Quantum Max Cut on a graph with 7 vertices and 10 edges

On 7 qubits, hᵢⱼ = (1 − SWAPᵢⱼ)/2 projects on a singlet. Bound the top eigenvalue λ of Σ hᵢⱼ over the 10 edges 1–2, 1–4, 2–3, 2–4, 2–6, 3–4, 4–5, 4–7, 5–6, 6–7.

Bounds are rounded outwards (lower ones down, upper ones up). Percentages come from the printed bounds, and the share of λ that the matching achieves is rounded down.

Any state's score bounds λ from below. A maximum cut, {1,2,3,5,7} | {4,6}, misses 1–2, 2–3, and scores 8/2 as a product state. Singlets on the matching 2–3, 4–7, 5–6 leave 1/4 on the other edges, and score 3 + 7/4 = 4.75.

From above, a star of d edges has Σh ≤ (d+1)/2, so the positive parts of 2⟨h⟩ − 1 form a fractional matching. Its dual, yᵢ + yⱼ ≥ 1 with y = 1 on {2,4,6} (0 elsewhere), gives λ ≤ (10 + 3)/2 = 6.5.

Squares of Hermitian operators are nonnegative, and expand by h² = h and {hᵢⱼ, hᵢₖ} = (hᵢⱼ + hᵢₖ − hⱼₖ)/2. Images are under the 4 symmetries generated by (5 7) and (1 3).
  (5 − 3(h₁₂ + h₂₃) − 2h₂₄ − h₂₆)² = 25 − 12(h₁₂ + h₂₃) − 9h₂₄ − 5h₂₆ − 4.5h₁₃ − 3(h₁₄ + h₃₄) − 1.5(h₁₆ + h₃₆) − h₄₆, weight 6
  (4 − (h₁₄ + h₃₄) − 2(h₄₅ + h₄₇))² = 16 − 4.5(h₁₄ + h₃₄) − 8(h₄₅ + h₄₇) − 0.5h₁₃ − (h₁₅ + h₁₇ + h₃₅ + h₃₇) − 2h₅₇, weight 10
  (5 − 2(h₁₄ + h₃₄ + h₄₅ + h₄₇))² = 25 − 10(h₁₄ + h₃₄ + h₄₅ + h₄₇) − 2(h₁₃ + h₁₅ + h₁₇ + h₃₅ + h₃₇ + h₅₇), weight 1
  (9 − 3h₂₆ − 5(h₅₆ + h₆₇))² = 81 − 30h₂₆ − 45(h₅₆ + h₆₇) − 7.5(h₂₅ + h₂₇) − 12.5h₅₇, weight 2
  (3 − 2(h₁₂ + h₁₄ + h₂₄))² = 9 − 6(h₁₂ + h₁₄ + h₂₄), weight 3, 2 images
The weighted sum is ≥ 0, with constant 6×25 + 10×16 + 25 + 2×81 + 2×3×9 = 551. Dropping non-edges, each coefficient of −h should reach 90:
  1–2, 2–3: 6×12 + 3×6 = 90
  1–4, 3–4: 6×3 + 10×4.5 + 10 + 3×6 = 91
  2–4: 6×9 + 2×3×6 = 90
  2–6: 6×5 + 2×30 = 90
  4–5, 4–7: 10×8 + 10 = 90
  5–6, 6–7: 2×45 = 90
So λ ≤ 551/90 < 6.1223.

Diagonalization certifies 5.72654 ≤ λ ≤ 5.72655. Measured from the lower end, the stars are 14% off and these squares 6.9%. At level k of a hierarchy, a semidefinite program finds the best sum of squares of degree-k polynomials in Paulis or swaps:
  Pauli level 1 (12 moments): λ ≤ 7.9565, 39% off
  swap level 1 (53 moments): λ ≤ 5.7718, 0.79% off
  Pauli level 2 (53 moments): λ ≤ 5.7316, 0.088% off
  swap level 2 (89 moments, 0.4 s): λ ≤ 5.72655, <0.001% off

Uncertified ⟨h⟩ at swap level 1 (in brackets, the top eigenstate), for one edge of each symmetry class: 0.70 (0.72) on 1–2, 0.47 (0.46) on 1–4, 0.24 (0.21) on 2–4, 0.45 (0.37) on 2–6, 0.65 (0.65) on 4–5, 0.72 (0.74) on 5–6.

Total spin 7/2 scores 0. For each lower total spin S, the top eigenvalue, and its bound from swap level 1 with ⟨hS²⟩ = S(S+1)⟨h⟩ imposed:
  S = 5/2, irrep [6,1], dimension 7 − 1 = 6: x/2 ≈ 3.162, where x³ − 11x² + 34x − 28 = 0; bound 3.162
  S = 3/2, irrep [5,2], dimension 21 − 7 = 14: x/2 ≈ 5.118, where x² − 16x + 59 = 0; bound 5.129
  S = 1/2, irrep [4,3], dimension 35 − 21 = 14: 5.727; bound 5.743
Only S = 1/2 has a bound reaching λ.

By the printed squares alone, the matching achieves 4.75/6.1223 ≥ 77.5% of λ.